The critical coupling of a well with an algebraic tail in three dimensions

(a) A particle in three dimensions has H = p² − λv, with ħ = 1, v = y²(1 + y/2) and y = 1/(1 + r²). Enclose the coupling λ₁ above which it has a negative level with angular momentum ℓ = 1.
(b) As in (a), with ℓ = 2.
(c) As in (a), with ℓ = 3.

Bounds are rounded outwards (lower ones down, upper ones up). Gaps and percentages come from the rounded numbers as printed.

(a) Writing ψ = rYf(r), with Y a spherical harmonic, makes f a radial function in 5 dimensions, with ∇²f = f″ + 4f′/r and weight r⁴. Below, f, g, h and both sides of the rule for −∇² carry an unwritten factor y^(3/2), which gives the zero-energy decay. Let G invert f ↦ −∇²f; here −∇² takes yⁿ to (4n + 6)[(n + 5/2)yⁿ⁺² − nyⁿ⁺¹]. Then 1/λ₁ is the top eigenvalue of the positive Birman–Schwinger operator K = Gv. The trace of K is ∫rv dr/3 = 5/24, so λ₁ ≥ 24/5 = 4.8.

For f > 0 and g = Kf, −∇²g = vf, so Barta's inequality and the Rayleigh quotient of g give inf f/g ≤ λ₁ ≤ ∫vfg/∫vg². Integrals use ∫yⁿ⁺¹/∫yⁿ = (2n + 1)/(2(n + 3)) with that factor squared and the weight, in units of ∫y².

With f = 1, vf = y² + y³/2 and g = (1/210)h, where h = 16 + 3y.
  (16 + 3y)(f/g − 11) = 34 − 33y ≥ 0
  ∫vfh = 16 + 11/2 + 7/16 = 351/16
  ∫vh² = 256 + 112 + 133/8 + 27/32 = 12335/32
So λ₁ ≥ 11 and λ₁ ≤ 210·(351/16)/(12335/32) = 29484/2467 < 11.952.

So 11.000 ≤ λ₁ ≤ 11.952, a gap of 8.0% of λ₁ itself. Numerically (uncertified) λ₁ ≈ 11.9407. On the same scale the lower bounds 4.800 and 11.000 miss it by 60% and 7.9%, and the upper by 0.095%.

(b) Writing ψ = r²Yf(r), with Y a spherical harmonic, makes f a radial function in 7 dimensions, with ∇²f = f″ + 6f′/r and weight r⁶. Below, f, g, h and both sides of the rule for −∇² carry an unwritten factor y^(5/2), which gives the zero-energy decay. Let G invert f ↦ −∇²f; here −∇² takes yⁿ to (4n + 10)[(n + 7/2)yⁿ⁺² − nyⁿ⁺¹]. The trace of K is ∫rv dr/5 = 1/8, so λ₁ ≥ 8.

Integrals use ∫yⁿ⁺¹/∫yⁿ = (2n + 3)/(2(n + 5)) with that factor squared and the weight, in units of ∫y².

With f = 1, vf = y² + y³/2 and g = (1/126)h, where h = 4 + y.
  (4 + y)(f/g − 126/5) = 126/5 − 126y/5 = (126/5)(1 − y) ≥ 0
  ∫vfh = 4 + 3/2 + 9/64 = 361/64
  ∫vh² = 16 + 8 + 45/32 + 11/128 = 3263/128
So λ₁ ≥ 126/5 = 25.2 and λ₁ ≤ 126·(361/64)/(3263/128) = 90972/3263 < 27.88.

So 25.20 ≤ λ₁ ≤ 27.88, a gap of 9.6% of λ₁ itself. Numerically (uncertified) λ₁ ≈ 27.828. On the same scale the lower bounds 8.00 and 25.20 miss it by 71% and 9.4%, and the upper by 0.19%.

(c) Writing ψ = r³Yf(r), with Y a spherical harmonic, makes f a radial function in 9 dimensions, with ∇²f = f″ + 8f′/r and weight r⁸. Below, f, g, h and both sides of the rule for −∇² carry an unwritten factor y^(7/2), which gives the zero-energy decay. Let G invert f ↦ −∇²f; here −∇² takes yⁿ to (4n + 14)[(n + 9/2)yⁿ⁺² − nyⁿ⁺¹]. The trace of K is ∫rv dr/7 = 5/56, so λ₁ ≥ 56/5 = 11.2.

Integrals use ∫yⁿ⁺¹/∫yⁿ = (2n + 5)/(2(n + 7)) with that factor squared and the weight, in units of ∫y².

With f = 1, vf = y² + y³/2 and g = (1/1386)h, where h = 24 + 7y.
  (24 + 7y)(f/g − 134/3) = 314 − 938y/3 ≥ 0
  ∫vfh = 24 + 19/2 + 77/80 = 2757/80
  ∫vh² = 576 + 312 + 2387/40 + 637/160 = 30453/32
So λ₁ ≥ 134/3 > 44.6 and λ₁ ≤ 1386·(2757/80)/(30453/32) < 50.2.

So 44.6 ≤ λ₁ ≤ 50.2, a gap of 11% of λ₁ itself. Numerically (uncertified) λ₁ ≈ 50.05. On the same scale the lower bounds 11.2 and 44.6 miss it by 78% and 11%, and the upper by 0.30%.